Temple's inequality for hard-core bosons on an open chain of five sites

The bonds ⟨ij⟩ are 1–2, 2–3, 3–4, 4–5. N bosons, at most one to a site, have H = Σ [V nᵢnⱼ − t(bᵢ†bⱼ + bⱼ†bᵢ)]. Enclose the lowest eigenvalue E₀ for
  (a) N = 3; t = 2; V = −2 on 1–2, 4–5 and −1 elsewhere
  (b) N = 3; t = 1; V = 2 on 1–2, 4–5 and 3 elsewhere
  (c) N = 3; t = 1; V = −2

Bounds on energies and overlaps are rounded outwards (lower ones down, upper ones up). Percentages come from the rounded numbers as printed.

(a) No off-diagonal element is positive, so by Perron–Frobenius some ground state is nonnegative and has every symmetry. Up to the site permutation (1 5)(2 4), the amplitudes (with their weights) are ψ₁ on 11100 (2), ψ₂ on 11010 (2), ψ₃ on 11001 (2), ψ₄ on 10110 (2), ψ₅ on 10101 (1), ψ₆ on 01110 (1). The weight w counts the configurations that share an amplitude. H is symmetric for the squared norm Σ wψ², and ⟨H⟩ = Σ wψ(Hψ)/Σ wψ². On the amplitudes, H acts as
  (Hψ)₁ = −3ψ₁ − 2ψ₂
  (Hψ)₂ = −2ψ₁ − 2ψ₂ − 2ψ₃ − 2ψ₄
  (Hψ)₃ = −2ψ₂ − 2ψ₃ − 2ψ₅
  (Hψ)₄ = −2ψ₂ − ψ₄ − 2ψ₅ − 2ψ₆
  (Hψ)₅ = −4ψ₃ − 4ψ₄
  (Hψ)₆ = −4ψ₄ − 2ψ₆

Delete row and column 4. What is left maps (4, 5, 5, 4, 1) to (−22, −28, −28, −20, −2), so none of its levels is below the smallest entry-by-entry ratio of the second vector to the first (Barta). By interlacing, the second level of these equations is at least β = −28/5. Then ⟨(H − E₀)(H − β)⟩ ≥ 0 gives E₀ ≥ ⟨H⟩ − σ²/(β − ⟨H⟩), for a state of variance σ² with ⟨H⟩ < β (Temple), while E₀ ≤ ⟨H⟩.

ψ = (2, 4, 3, 4, 4, 3) has Hψ = (−14, −26, −22, −26, −28, −22), and
  ⟨ψ|ψ⟩ = 8 + 32 + 18 + 32 + 16 + 9 = 115
  ⟨ψ|Hψ⟩ = −56 − 208 − 132 − 208 − 112 − 66 = −782
  ⟨Hψ|Hψ⟩ = 392 + 1352 + 968 + 1352 + 784 + 484 = 5332
So ⟨H⟩ = −782/115 = −34/5 = −6.8 and σ² = 5332/115 − (782/115)² ≈ 0.1252. In terms of the three sums, Temple's bound is (β⟨ψ|Hψ⟩ − ⟨Hψ|Hψ⟩)/(β⟨ψ|ψ⟩ − ⟨ψ|Hψ⟩), so E₀ ≥ [−(28/5)·(−782) − 5332]/[−(28/5)·115 + 782] = −794/115 ≥ −6.9044.

ψ = (7, 13, 11, 13, 14, 11) has Hψ = (−47, −88, −76, −89, −96, −74), and
  ⟨ψ|ψ⟩ = 98 + 338 + 242 + 338 + 196 + 121 = 1333
  ⟨ψ|Hψ⟩ = −658 − 2288 − 1672 − 2314 − 1344 − 814 = −9090
  ⟨Hψ|Hψ⟩ = 4418 + 15488 + 11552 + 15842 + 9216 + 5476 = 61992
So ⟨H⟩ = −9090/1333 ≤ −6.8192 and σ² = 61992/1333 − (9090/1333)² ≈ 0.0041. Then E₀ ≥ [−(28/5)·(−9090) − 61992]/[−(28/5)·1333 + 9090] ≥ −6.8226. This state's squared overlap with the ground state is at least (β − ⟨H⟩)/(β − E₀) (Eckart), and so by the lower bound at least 0.997.

Hence −6.8226 ≤ E₀ ≤ −6.8192, a gap of 0.089% of the trial energy's depth below the best unsymmetrized configuration (at −3). Numerically (uncertified) E₀ ≈ −6.82024, so the lower bound has 69% of the slack.

(b) Now
  (Hψ)₁ = 5ψ₁ − ψ₂
  (Hψ)₂ = −ψ₁ + 2ψ₂ − ψ₃ − ψ₄
  (Hψ)₃ = −ψ₂ + 2ψ₃ − ψ₅
  (Hψ)₄ = −ψ₂ + 3ψ₄ − ψ₅ − ψ₆
  (Hψ)₅ = −2ψ₃ − 2ψ₄
  (Hψ)₆ = −2ψ₄ + 6ψ₆

Delete row and column 5. What is left maps (1, 4, 3, 2, 1) to (1, 2, 2, 1, 2), so β = 1/2.

ψ = (0, 1, 1, 1, 3, 0) has Hψ = (−1, 0, −2, −1, −4, −2), and
  ⟨ψ|ψ⟩ = 2 + 2 + 2 + 9 = 15
  ⟨ψ|Hψ⟩ = −4 − 2 − 12 = −18
  ⟨Hψ|Hψ⟩ = 2 + 8 + 2 + 16 + 4 = 32
So ⟨H⟩ = −18/15 = −6/5 = −1.2 and σ² = 32/15 − (18/15)² ≈ 0.6933. Then E₀ ≥ [(1/2)·(−18) − 32]/[(1/2)·15 + 18] = −82/51 ≥ −1.6079.

ψ = (0, 3, 5, 4, 14, 1) has Hψ = (−3, −3, −7, −6, −18, −2), and
  ⟨ψ|ψ⟩ = 18 + 50 + 32 + 196 + 1 = 297
  ⟨ψ|Hψ⟩ = −18 − 70 − 48 − 252 − 2 = −390
  ⟨Hψ|Hψ⟩ = 18 + 18 + 98 + 72 + 324 + 4 = 534
So ⟨H⟩ = −390/297 = −130/99 ≤ −1.3131 and σ² = 534/297 − (390/297)² ≈ 0.0737. Then E₀ ≥ [(1/2)·(−390) − 534]/[(1/2)·297 + 390] = −486/359 ≥ −1.3538. This state's squared overlap with the ground state is at least 0.978.

Hence −1.3538 ≤ E₀ ≤ −1.3131, a gap of 3.1% of the trial energy's depth below the best unsymmetrized configuration (at 0). Numerically E₀ ≈ −1.3244, so the lower bound has 72% of the slack.

(c) Now
  (Hψ)₁ = −4ψ₁ − ψ₂
  (Hψ)₂ = −ψ₁ − 2ψ₂ − ψ₃ − ψ₄
  (Hψ)₃ = −ψ₂ − 2ψ₃ − ψ₅
  (Hψ)₄ = −ψ₂ − 2ψ₄ − ψ₅ − ψ₆
  (Hψ)₅ = −2ψ₃ − 2ψ₄
  (Hψ)₆ = −2ψ₄ − 4ψ₆

Delete row and column 4. What is left maps (5, 3, 2, 1, 1) to (−23, −13, −8, −4, −4), so β = −23/5.

ψ = (1, 1, 1, 2, 1, 4) has Hψ = (−5, −6, −4, −10, −6, −20), and
  ⟨ψ|ψ⟩ = 2 + 2 + 2 + 8 + 1 + 16 = 31
  ⟨ψ|Hψ⟩ = −10 − 12 − 8 − 40 − 6 − 80 = −156
  ⟨Hψ|Hψ⟩ = 50 + 72 + 32 + 200 + 36 + 400 = 790
So ⟨H⟩ = −156/31 ≤ −5.0322 and σ² = 790/31 − (156/31)² ≈ 0.1602. Then E₀ ≥ [−(23/5)·(−156) − 790]/[−(23/5)·31 + 156] = −362/67 ≥ −5.4030.

ψ = (5, 5, 3, 8, 4, 15) has Hψ = (−25, −26, −15, −40, −22, −76), and
  ⟨ψ|ψ⟩ = 50 + 50 + 18 + 128 + 16 + 225 = 487
  ⟨ψ|Hψ⟩ = −250 − 260 − 90 − 640 − 88 − 1140 = −2468
  ⟨Hψ|Hψ⟩ = 1250 + 1352 + 450 + 3200 + 484 + 5776 = 12512
So ⟨H⟩ = −2468/487 ≤ −5.0677 and σ² = 12512/487 − (2468/487)² ≈ 0.0098. Then E₀ ≥ [−(23/5)·(−2468) − 12512]/[−(23/5)·487 + 2468] = −5796/1139 ≥ −5.0887. This state's squared overlap with the ground state is at least 0.957.

Hence −5.0887 ≤ E₀ ≤ −5.0677, a gap of 2.0% of the trial energy's depth below the best unsymmetrized configuration (at −4). Numerically E₀ ≈ −5.0698, so the lower bound has 90% of the slack.